Lower bounds from spin-reflection positivity for a ring of 13 sites in the attractive Hubbard model

The 13 sites have one orbital each, and the 13 bonds are 1–2–…–13 and 1–13. The Hamiltonian is H = −t Σ hᵢⱼ + U Σ nᵢ↑nᵢ↓, where hᵢⱼ = Σσ (c†ᵢσ cⱼσ + h.c.) hops along a bond. Here t = 1 and U = −4, so energies are in units of t.

E(N) is the lowest energy of this finite lattice model with N electrons. We certify E(6) and its even neighbours.

Bounds are rounded outwards (lower ones down, upper ones up), unless marked ≈. Differences and percentages come from the printed numbers, and errors marked < are rounded up.

Every multiplet of 6 electrons has a state with three of each spin. Its amplitudes form a 286×286 matrix W, indexed by the up and down occupations a and b. H acts as L(W) = TW + WT + D∘W, where T is the one-body operator for three spinless fermions, ∘ multiplies entries and D(a, b) = −4a·b. So D is minus a Gram matrix.

Replacing a Hermitian W by |W| can't raise that term and changes no other, so some lowest state has W₀ ⪰ 0 (Lieb). If W ≻ 0 and L(W) ⪰ eW, then E(6) tr(W₀W) = tr(W₀L(W)) ≥ e tr(W₀W). This matrix form of Barta's bound needs only 286×286 factorizations for 81,796 amplitudes. The one-electron levels are −2, −1.771 (twice), −1.136 (twice), −0.241 (twice), 0.709 (twice), 1.497 (twice) and 1.942 (twice). W = 1 has L(W) = 2T − 12, so the lowest three give e ≈ 2×(−5.542) − 12 = −23.084. The best determinant found gives −15.10711 and a converged Lanczos vector −16.74379. Errors below are measured from the latter, as shares of the correlation energy between the two, 1.63668.

The matrix exp(−βT) is a number-projected BCS state, and multiplying its entries by exp(−gD), a Gutzwiller factor, keeps it positive. With tr W² = 1 and δ = 10⁻⁷ added to the diagonal, the largest e and the Rayleigh quotient bracket E(6) (a dash is below −100):

β | g = 0 | g = 0.05 | g = 0.1 | g = 0.2 | g = 0.3
0.3 | [−18.7, −15.82] | [−19.2, −15.4] | [−19.7, −15.0] | [−20.6, −14.2] | [−21.3, −13.6]
0.5 | [−26.7, −16.30] | [−17.71, −16.28] | [−18.3, −16.05] | [−19.4, −15.2] | [−20.3, −14.4]
0.7 | [−56, −16.10] | [−25.2, −16.43] | [−17.38, −16.46] | [−18.6, −15.90] | [−19.6, −15.0]
1.5 | [–, −14.9] | [−51, −15.80] | [−26.1, −16.35] | [−18.6, −16.57] | [−18.2, −15.96]
3 | [–, −14.2] | [−61, −15.0] | [−36, −15.7] | [−24.9, −16.33] | [−22.0, −16.06]
10 | [–, −13.8] | [−77, −14.5] | [−50, −15.1] | [−32, −15.86] | [−26.6, −15.79]

The best lower bound here, at β = 0.7 and g = 0.1, errs by 39%, and the best upper bound, at β = 1.5 and g = 0.2, by 11%. Lanczos vectors grown from W = 1 needn't be positive, so δ is tuned for their lower bounds.

steps | least eigenvalue of W | δ | E(6) ≥ | error | E(6) ≤ | error
4 | −0.009 | 0.03 | −18.17 | 87% | −16.299 | 27%
8 | −0.002 | 0.01 | −17.46 | 44% | −16.681 | 3.8%
12 | 9×10⁻⁶ | 0.003 | −17.70 | 58% | −16.7342 | 0.59%
16 | 8×10⁻⁵ | 0.001 | −16.95 | 13% | −16.74340 | 0.024%
24 | 2×10⁻⁴ | 3×10⁻⁵ | −16.7499 | 0.37% | −16.74379 | <0.0007%

After 51 Lanczos steps, W's eigenvalues begin 0.522, 0.308, 0.308, 0.216 and 0.216. With δ = 10⁻⁷ it proves −16.74381 ≤ E(6) ≤ −16.74379, in 0.3 s. Other sectors go the same way.

N | size of W | free electrons | E(N) ≥ | E(N) ≤ | E(N) − E(N − 2)
2 | 13 | −4.000 | −5.6570 | −5.6569 | –
4 | 78 | −7.542 | −11.2615 | −11.2614 | [−5.6046, −5.6044]
6 | 286 | −11.084 | −16.7439 | −16.7437 | [−5.4825, −5.4822]
8 | 715 | −13.356 | −21.9946 | −21.9945 | [−5.2509, −5.2506]
10 | 1287 | −15.628 | −26.9430 | −26.9429 | [−4.9485, −4.9483]

So at N = 6 the next pair costs 0.2313 to 0.2319 more than the last, against 1.270 for free electrons.